Ground-state bootstrap of coupled anharmonic modes

On the whole of ℝ², with ħ = 1, H = ½(p_x² + p_y²) + V and
  V = 2x² + 0.1x⁴ − 0.5y² + 0.1y⁴ + 2x²y² − 2xy + 0.5y.
Bound the ground energy E₀ on both sides.

Bounds, including derived ones, are rounded outwards (lower ones down, upper ones up). Widths and growth factors come from the printed numbers, and keep two significant digits.

The partial derivatives of V are
  V_x = 0.4x³ + 4xy² + 4x − 2y
  V_y = 4x²y + 0.4y³ − 2x − y + 0.5
Stationarity, ⟨[H, O]⟩ = 0, gives
  O = xp_x: ⟨p_x²⟩ = 0.4⟨x⁴⟩ + 4⟨x²y²⟩ + 4⟨x²⟩ − 2⟨xy⟩
  O = yp_y: ⟨p_y²⟩ = 4⟨x²y²⟩ + 0.4⟨y⁴⟩ − 2⟨xy⟩ − ⟨y²⟩ + 0.5⟨y⟩
  O = p_x: 0.4⟨x³⟩ + 4⟨xy²⟩ + 4⟨x⟩ − 2⟨y⟩ = 0
  O = p_y: 4⟨x²y⟩ + 0.4⟨y³⟩ − 2⟨x⟩ − ⟨y⟩ + 0.5 = 0
So E₀ = ⟨ε⟩, with ε = 0.3x⁴ + 6x²y² + 0.3y⁴ + 4x² − 4xy − y² + 0.75y.

Every state has ⟨O†O⟩ ≥ 0, and the ground state also has ⟨O†[H, O]⟩ ≥ 0, as O cannot lower its energy. For O = ∂_x + W, with a polynomial W, these are ⟨P⟩ ≥ 0 and ⟨N⟩ ≥ 0, where
  P = xV_x + W² − W_x, N = ½V_xx − 2WV_x + 0.5|∇W|², and likewise in the other variables.

From below:
  O = ∂_x + 0.1 + 2.2x − 0.3y − 0.3xy: P₁ = 0.4x⁴ + 4.09x²y² − 1.32x²y + 0.18xy² + 8.84x² − 3.38xy + 0.09y² + 0.44x + 0.24y − 2.19
  O = ∂_y + 1 − 0.3x + 0.1y − 0.3x² − 0.3xy − 0.3y²: P₂ = 0.09x⁴ + 0.18x³y + 4.27x²y² + 0.18xy³ + 0.49y⁴ + 0.18x³ + 0.12x²y + 0.12xy² − 0.06y³ − 0.51x² − 2.66xy − 1.59y² − 0.3x + 1.3y + 0.9
  ε − 0.5P₁ − 0.5P₂ = 0.055x⁴ − 0.09x³y + 1.82x²y² − 0.09xy³ + 0.055y⁴ − 0.09x³ + 0.6x²y − 0.15xy² + 0.03y³ − 0.165x² − 0.98xy − 0.25y² − 0.07x − 0.02y + 0.645
This equals −0.02 + vᵀGv, where the positive pivots of G's Gaussian elimination show that it is a sum of squares:
  v = (y², xy, x², y, x, 1), G = [0.055, −0.045, 0.0448, 0.015, −0.0208, −0.141; −0.045, 1.7304, −0.045, −0.0542, 0.287, −0.47; 0.0448, −0.045, 0.055, 0.013, −0.045, −0.134; 0.015, −0.0542, 0.013, 0.032, −0.02, −0.01; −0.0208, 0.287, −0.045, −0.02, 0.103, −0.035; −0.141, −0.47, −0.134, −0.01, −0.035, 0.665], pivots ≈ 0.055, 1.7, 0.018, 0.027, 0.012, 0.021
Hence E₀ ≥ −0.02.

From above:
  O = ∂_x + 3.7x − 0.2y: N₃ = −2.96x⁴ + 0.16x³y − 29.6x²y² + 1.6xy³ − 29x² + 16.4xy + 1.2y² + 8.865
  O = ∂_y − 0.2x + 1.8y: N₄ = 1.6x³y − 14.4x²y² + 0.16xy³ − 1.44y⁴ + 1.2x² + 6.8xy + 4.2y² + 0.2x − 1.8y + 1.14
  −ε − 0.14N₃ − 0.23N₄ + 0.15V_y = 0.1144x⁴ − 0.3904x³y + 1.456x²y² − 0.2608xy³ + 0.0312y⁴ + 0.6x²y + 0.06y³ − 0.216x² + 0.14xy − 0.134y² − 0.346x − 0.486y − 1.4283
This equals −2.23 + vᵀGv:
  v = (y², xy, x², y, x, 1), G = [0.0312, −0.1304, 0.047, 0.03, 0.004, −0.11; −0.1304, 1.362, −0.1952, −0.004, 0.23, 0.03; 0.047, −0.1952, 0.1144, 0.07, 0, −0.21; 0.03, −0.004, 0.07, 0.086, 0.04, −0.243; 0.004, 0.23, 0, 0.04, 0.204, −0.173; −0.11, 0.03, −0.21, −0.243, −0.173, 0.8017], pivots ≈ 0.031, 0.82, 0.044, 0.025, 0.13, 0.043
Hence E₀ ≤ 2.23.

Give weight 1 to x and y and weight 2 to each momentum. Both conditions, for all O up to a total weight, and stationarity, for products of two such O, form a semidefinite program in the moments. Its least and greatest ⟨H⟩ bound E₀, and its duals are checked exactly. The width between the bounds is relative to the zero-point energy, E₀ − min V ≈ 2.61.

constraints | free moments | lower | upper | width | seconds
⟨V⟩ with position moments only | 14 | −1.8529 | none | — | 0.01
weight 2, without ⟨O†[H, O]⟩ ≥ 0 | 11 | 0.16 | none | — | 0.02
weight 2 (8 operators) | 17 | 0.16 | 1.76 | 0.61 | 0.04
weight 3 (16 operators) | 35 | 0.738 | 0.91 | 0.066 | 0.1
weight 4 (30 operators) | 52 | 0.75728 | 0.7645 | 0.0028 | 0.5
weight 5 (50 operators) | 85 | 0.7575956 | 0.757608 | 4.8×10⁻⁶ | 2
weight 6 (80 operators) | 115 | 0.75759728 | 0.75759733 | 1.9×10⁻⁸ | 13

Trial states give E₀ ≤ 0.816 (Hartree product) and E₀ ≤ 0.75759730 (44 oscillator states a variable). The bootstrap's upper bound passes the first at weight 4.

With constraints left out at weight 4, each bound's distance from the opposite end of the best interval, [0.75759728, 0.75759730], grows by the factor in brackets:

restriction | lower | upper
momenta appear in no product | 0.728 (×93) | 1.62 (×120)
no product of two momenta | 0.75663 (×3.0) | 0.777 (×2.8)
no O above weight 2 mixes variables | 0.726 (×100) | 0.99 (×34)
⟨O†O⟩ only without momenta | 0.63 (×400) | 1.02 (×38)
no O of weight 4 acts on x | 0.7536 (×13) | 0.827 (×10)

The same constraints bound other means. The further columns are uncertified.

mean of | certified at weight 4 | a loose optimum at weight 2, without ⟨O†[H, O]⟩ ≥ 0 | Hartree product state
x | [−0.1949, −0.1905] | 0.0084 | −0.21
y | [−1.142, −1.124] | −0.16 | −1.18
x² | [0.20256, 0.20335] | 0.27 | 0.19
y² | [1.756, 1.778] | 2.56 | 1.80
xy | [0.2460, 0.2496] | 0.34 | 0.25
x⁴ | [0.1215, 0.1226] | 0.63 | 0.11
p_x² | [1.6183, 1.6273] | 1.13 | 1.69

The covariance of x and y is in [0.023, 0.036], so they are correlated. The variance of x is at least 0.164, so the dipole sum rule makes its polarizability at least 4 × 0.164² ≥ 0.107. The harmonic approximation min V + ½Σω, with min V ≈ −1.853 and ω ≈ 1.76, 4.17, gives 1.112, which is provably too high.